CO₄³⁷⁺ as a twisted bow tie: a lower bound from the local energy, built term by term

An electron moves around these fixed nuclei, with positions (x, y, z) in bohr:
  1: charge 6 at (0, 0, 0)
  2: charge 8 at (0.2, 0, 0.435)
  3: charge 8 at (−0.2, 0, 0.435)
  4: charge 8 at (0, 0.2, −0.435)
  5: charge 8 at (0, −0.2, −0.435)
E is the ground-state energy. In atomic units, without the constant repulsion between the nuclei, H = −∇²/2 + V, where V is the sum over the nuclei of −(charge)/(distance from the nucleus). Write Δ for ∇².
A variational calculation with many Gaussians gives E ≈ −90.75 (computed). The task is to prove a lower bound without a basis set.

Terms that are alike share a coefficient, and are written as sums:
  Σ is over all the nuclei
  Σ_A is over nucleus 1
  Σ_B is over nuclei 2, 3, 4 and 5
  Σ_K is over the pairs (2, 3) and (4, 5), 0.40 apart
  Σ_L is over the pairs (1, 2), (1, 3), (1, 4) and (1, 5), 0.48 apart
  Σ_T is over the triples (1, 2, 3) and (1, 4, 5)
Inside a sum, a, b and d are the electron's distances from the first, second and third nucleus. So |∇a| = 1 and Δa = 2/a, and c = ∇a·∇b is the cosine of the angle between the directions to the two nuclei. Also r² = x² + y² + z².

The local energy of φ = exp(−S) is
  W = Hφ/φ = V + ΔS/2 − |∇S|²/2.
For any state ψ, integration by parts gives ⟨ψ|H − W|ψ⟩ = ∫|∇ψ − ψ∇φ/φ|²/2 ≥ 0, so E ≥ inf W (Barta's inequality). Here S must be finite inside the region. It may have cusps, but no kink across a surface, which would add a delta function to W. W is concave in the coefficients of S, so optimizing them is a convex problem with one constraint for each configuration, and only a few constraints are active. Adding a multiple of f to S changes W at the rate Δf/2 − ∇S·∇f. It can raise the best bound by at most its coefficient times the sum of these rates, weighted by the active constraints' Lagrange multipliers. Limits are for ε → 0⁺. Where W diverges, the constraint is that its leading coefficient is not negative, and the rates are those of that coefficient. The rates use the printed coefficients. Multipliers and optimized values are only computed. The multipliers add up to 1, apart from those where W diverges, and negligible ones are left out. “Proved” means that W ≥ the bound was verified for all configurations by interval arithmetic on boxes, with 1/r as a coordinate far away, and with each pole bounded through its coefficient. Proved bounds are rounded down, and the gaps and their percentages come from the bounds and E as printed.

Start with S = α Σ_A(a) + β Σ_B(a), a product of orbitals on all the nuclei. W's poles at the nuclei must not be negative, so α ≥ 6 and β ≥ 8. But far away all the ∇a are parallel, so |∇S|² tends to at least 1444, and the best bound is only −722. S needs each cusp only near its own nucleus.

Each new term comes from a scan of simple ones, with additive constants sized from the variational calculation. Every candidate in turn is added, with all the coefficients roughly optimized, and one is picked by how close its bound comes to the computed E, with a penalty for a long formula. The other candidates shown are sampled afterwards, favouring those that gain, but leaving out any that beat it or nearly tie. Pairs of the candidates shown are tried too, though some may be skipped. A pair is kept only if it looks clearly better than those tried that include the term picked and have no tiny coefficient. The search also tries dropping a term that it added earlier. These tries are reported only when they are adopted.

Round 1. About 140 candidates are tried for a term γf, including these:
  f = Σ_L(1/(0.1 + ab)), Δf = Σ_L(−2a/(b(0.1 + ab)²) − 2b/(a(0.1 + ab)²) − 2c/(0.1 + ab)² + 2a²/(0.1 + ab)³ + 2b²/(0.1 + ab)³ + 4abc/(0.1 + ab)³).
  f = ln(Σ(exp(−6a))), for which, with m for the sum, ∇m = Σ((−6 exp(−6a))∇a), Δm = Σ((36 − 12/a) exp(−6a)) and Δf = Δm/m − |∇m|²/m².
  f = Σ_K((a − b)²/(a + b)²), Δf = Σ_K(4(a − b)/(a(a + b)²) − 4(a − b)/(b(a + b)²) + 4(1 − c)/(a + b)² − 4(a − b)²/(a(a + b)³) − 4(a − b)²/(b(a + b)³) + 12(1 + c)(a − b)²/(a + b)⁴).
  f = Σ_L(ln(0.1 + (a − b)²)), Δf = Σ_L(4(a − b)/(a(0.1 + (a − b)²)) − 4(a − b)/(b(0.1 + (a − b)²)) + 4(1 − c)/(0.1 + (a − b)²) + 8(a − b)²(c − 1)/(0.1 + (a − b)²)²).
With all the coefficients optimized again:
  f | best γ | bound
  Σ_L(1/(0.1 + ab)) | −0.15 | −120.2
  ln(Σ(exp(−6a))) | −1.5 | −94.2
  Σ_K((a − b)²/(a + b)²) | −1.4 | −153.3
  Σ_L(ln(0.1 + (a − b)²)) | −1.0 | −132.6
Keep ln(Σ(exp(−6a))), so that S = α Σ_A(a) + β Σ_B(a) + γ ln(Σ(exp(−6a))).
With γ = −1.5, β = 0.6 and α = −0.3, E ≥ −94.3 is proved, which leaves a gap of 3.6 to the computed E.
At the optimum, the active constraints are:
  (1) (0, 0.03, 0.28), 0.25 from nuclei 2 and 3: multiplier 0.67
  (2) (0, 0.23, −0.53), 0.10 from nucleus 4: multiplier 0.33

Round 2. About 140 candidates are tried for a term δf, including these:
  f = ln(Σ(exp(−4a))), for which, with m for the sum, ∇m = Σ((−4 exp(−4a))∇a), Δm = Σ((16 − 8/a) exp(−4a)) and Δf = Δm/m − |∇m|²/m².
  f = 1/Σ(1/(0.1 + a)), for which, with m for the sum, ∇m = Σ((−1/(0.1 + a)²)∇a), Δm = Σ(2/(0.1 + a)³ − 2/(a(0.1 + a)²)) and Δf = 2|∇m|²/m³ − Δm/m².
  f = ln(30 Σ_A(exp(−8a)) + Σ_B(exp(−8a))).
  f = Σ_A(√(0.1 + a²)), Δf = Σ_A(3/√(0.1 + a²) − a²/((0.1 + a²)√(0.1 + a²))).
With all the coefficients optimized again:
  f | rates at (1), (2) | weighted sum | best δ | bound
  ln(Σ(exp(−4a))) | −5.9, 9.4 | −0.85 | −1.4 | −93.00
  1/Σ(1/(0.1 + a)) | 0.19, −0.94 | −0.18 | −2.3 | −93.93
  ln(30 Σ_A(exp(−8a)) + Σ_B(exp(−8a))) | −25, 30 | −6.9 | −0.18 | −92.96
  Σ_A(√(0.1 + a²)) | 3.4, −7.4 | −0.16 | −1.2 | −94.16
Keep ln(30 Σ_A(exp(−8a)) + Σ_B(exp(−8a))), so that S = α Σ_A(a) + β Σ_B(a) + γ ln(Σ(exp(−6a))) + δ ln(30 Σ_A(exp(−8a)) + Σ_B(exp(−8a))).
With δ = −0.18, γ = −1.3, β = 0.94 and α = −1.79, E ≥ −93.1 is proved, which leaves a gap of 2.4.
At the optimum, the active constraints are:
  (1) (0, 0, 0.32), 0.23 from nuclei 2 and 3: multiplier 0.54
  (2) (0.206, 0.106, 0.489), 0.12 from nucleus 2: multiplier 0.43
  (3) (0, 0.26, −0.51), 0.096 from nucleus 4: multiplier 0.03
  (4) (ε, 0, 0), on nucleus 1: εW → α − 4.89γ − 7.98δ − 6 (to three digits), multiplier 0.4

Round 3. About 130 candidates are tried for a term ηf, including these:
  f = Σ_A(a²/(0.5 + a)), Δf = Σ_A(6/(0.5 + a) − 6a/(0.5 + a)² + 2a²/(0.5 + a)³).
  f = Σ_L(ab/(0.5 + a + b)), Δf = Σ_L(2a/(b(0.5 + a + b)) + 2b/(a(0.5 + a + b)) + 2c/(0.5 + a + b) − 2a(2 + c)/(0.5 + a + b)² − 2b(2 + c)/(0.5 + a + b)² + 4ab(1 + c)/(0.5 + a + b)³).
  f = Σ_T(ln(a + b + d)).
  f = ln(Σ(exp(−4a))).
  f = Σ_K((a − b)²/(a + b)²).
  f = Σ_B(ln(0.1 + a²)), Δf = Σ_B(6/(0.1 + a²) − 4a²/(0.1 + a²)²).
  f = Σ_L(ln(0.1 + (a − b)²)).
With all the coefficients optimized again:
  f | rates at (1), (2), (3), (4) | weighted sum | best η | bound
  Σ_A(a²/(0.5 + a)) | 2.9, −3.8, −6.5, 0 | −0.26 | −0.71 | −92.87
  Σ_L(ab/(0.5 + a + b)) | 5.15, −7.61, −12.0, 1.96 | −0.067 | no gain (meaning under about 1% of what is left to gain)
  Σ_T(ln(a + b + d)) | 18, −17, −26, 2.1 | 2.5 | 0.086 | −92.88
  ln(Σ(exp(−4a))) | −7.2, 9.7, 9.9, −2.5 | −0.42 | −0.77 | −92.80
  Σ_K((a − b)²/(a + b)²) | 14, 13, 12, 0 | 14 | 0.053 | −92.39
  Σ_B(ln(0.1 + a²)) | 35, −25, −44, 0 | 6.8 | 0.12 | −92.48
  Σ_L(ln(0.1 + (a − b)²)) | 36, −13, −22, −12 | 8.4 | 0.0048 | −92.94
Keep Σ_K((a − b)²/(a + b)²), so that S = α Σ_A(a) + β Σ_B(a) + γ ln(Σ(exp(−6a))) + δ ln(30 Σ_A(exp(−8a)) + Σ_B(exp(−8a))) + η Σ_K((a − b)²/(a + b)²).
With η = 0.05, δ = −0.18, γ = −1.293, β = 0.94 and α = −1.76, E ≥ −92.41 is proved, which leaves a gap of 1.7.
At the optimum, the active constraints are:
  (1) (0.15, 0, −0.37), 0.26 from nuclei 4 and 5: multiplier 0.9
  (2) (0, 0.272, −0.495), 0.094 from nucleus 4: multiplier 0.1
  (3) (0.2 + ε, 0, 0.435), on nucleus 2: εW → β − 5.19γ − 4.72δ − 10η − 8 (to three digits), multiplier 0.91
  (4) (ε, 0, 0), on nucleus 1: εW → α − 4.89γ − 7.98δ − 6 (to three digits), multiplier 0.78

Round 4. About 120 candidates are tried for a term ζf, including these:
  f = Σ_K(ab/(a + b)), Δf = Σ_K(2a/(b(a + b)) + 2b/(a(a + b)) + 2c/(a + b) − 2a(2 + c)/(a + b)² − 2b(2 + c)/(a + b)² + 4ab(1 + c)/(a + b)³).
  f = ln(0.5 Σ_A(exp(−4a)) + Σ_B(exp(−4a))).
  f = Σ_K(ln(0.03 + (a − b)²)), Δf = Σ_K(4(a − b)/(a(0.03 + (a − b)²)) − 4(a − b)/(b(0.03 + (a − b)²)) + 4(1 − c)/(0.03 + (a − b)²) + 8(a − b)²(c − 1)/(0.03 + (a − b)²)²).
  f = ln(Σ(exp(−10a))), for which, with m for the sum, ∇m = Σ((−10 exp(−10a))∇a), Δm = Σ((100 − 20/a) exp(−10a)) and Δf = Δm/m − |∇m|²/m².
  f = Σ_L((a − b)³), Δf = Σ_L(−6a²/b + 30a + 6b²/a − 30b − 12ac + 12bc).
One more from the sample is left out, because its weighted sum of rates is unreliable.
With all the coefficients optimized again:
  f | rates at (1), (2), (3), (4) | weighted sum | best ζ | bound
  Σ_K(ab/(a + b)) | −0.87, −4.6, 1.0, 0 | −0.33 | −0.26 | −92.35
  ln(0.5 Σ_A(exp(−4a)) + Σ_B(exp(−4a))) | 3.2, 7.3, −3.0, −1.8 | −0.52 | −0.46 | −92.16
  Σ_K(ln(0.03 + (a − b)²)) | 74, −26, −4.2, 0 | 60 | 0.011 | −92.16
  ln(Σ(exp(−10a))) | 26, 0.57, −9.7, −9.7 | 7.1 | 0.082 | −92.07
  Σ_L((a − b)³) | 1.8, −5.8, −0.69, 2.8 | 2.6 | 0.13 | −92.18
Keep ln(Σ(exp(−10a))), so that S = α Σ_A(a) + β Σ_B(a) + γ ln(Σ(exp(−6a))) + δ ln(30 Σ_A(exp(−8a)) + Σ_B(exp(−8a))) + η Σ_K((a − b)²/(a + b)²) + ζ ln(Σ(exp(−10a))).
With ζ = 0.08, η = 0.05, δ = −0.12, γ = −1.511, β = 0.87 and α = −1.57, E ≥ −92.12 is proved, which leaves a gap of 1.4.
At the optimum, the active constraints are:
  (1) (0.17, 0.14, 0.44), 0.14 from nucleus 2: multiplier 0.52
  (2) (0, 0.06, 0.28), 0.26 from nuclei 2 and 3: multiplier 0.3
  (3) (0.1, 0, −0.02), 0.10 from nucleus 1: multiplier 0.13
  (4) (0, 0.26, −0.51), 0.096 from nucleus 4: multiplier 0.05
  (5) (0.2 + ε, 0, 0.435), on nucleus 2: εW → β − 5.19γ − 4.72δ − 10η − 9.74ζ − 8 (to three digits), multiplier 0.91

Round 5. About 110 candidates are tried for a term κf, including these:
  f = Σ_K(ln(0.01 + ab)), Δf = Σ_K(2a/(b(0.01 + ab)) + 2b/(a(0.01 + ab)) + 2c/(0.01 + ab) − a²/(0.01 + ab)² − b²/(0.01 + ab)² − 2abc/(0.01 + ab)²).
  f = Σ_L(ab/(0.05 + a + b)), Δf = Σ_L(2a/(b(0.05 + a + b)) + 2b/(a(0.05 + a + b)) + 2c/(0.05 + a + b) − 2a(2 + c)/(0.05 + a + b)² − 2b(2 + c)/(0.05 + a + b)² + 4ab(1 + c)/(0.05 + a + b)³).
  f = Σ_K((a − b)⁴), Δf = Σ_K(8(a − b)³/a − 8(a − b)³/b + 24(1 − c)(a − b)²).
  f = Σ_B(ln(0.01 + a²)), Δf = Σ_B(6/(0.01 + a²) − 4a²/(0.01 + a²)²).
With all the coefficients optimized again:
  f | rates at (1), (2), (3), (4), (5) | weighted sum | best κ | bound
  Σ_K(ln(0.01 + ab)) | −31, 11, 0.33, −62, 40 | 21 | 0.011 | −91.98
  Σ_L(ab/(0.05 + a + b)) | −4.9, 4.4, 5.7, −13, 0.91 | −0.31 | −0.080 | −92.04
  Σ_K((a − b)⁴) | 0.61, 0.0016, 0.013, −0.80, −0.26 | 0.043 | no gain
  Σ_B(ln(0.01 + a²)) | −39, 26, 0.79, −60, 0 | −15 | −0.020 | −91.83
Keep Σ_B(ln(0.01 + a²)), so that S = α Σ_A(a) + β Σ_B(a) + γ ln(Σ(exp(−6a))) + δ ln(30 Σ_A(exp(−8a)) + Σ_B(exp(−8a))) + η Σ_K((a − b)²/(a + b)²) + ζ ln(Σ(exp(−10a))) + κ Σ_B(ln(0.01 + a²)).
With κ = −0.02, ζ = 0.08, η = 0.08, δ = −0.12, γ = −1.556, β = 0.97 and α = −1.72, E ≥ −91.86 is proved, which leaves a gap of 1.1.

In all, S = −1.72 Σ_A(a) + 0.97 Σ_B(a) − 1.556 ln(Σ(exp(−6a))) − 0.12 ln(30 Σ_A(exp(−8a)) + Σ_B(exp(−8a))) + 0.08 Σ_K((a − b)²/(a + b)²) + 0.08 ln(Σ(exp(−10a))) − 0.02 Σ_B(ln(0.01 + a²))
gives E ≥ −91.86. The gap is 1.2% of the binding energy, −E.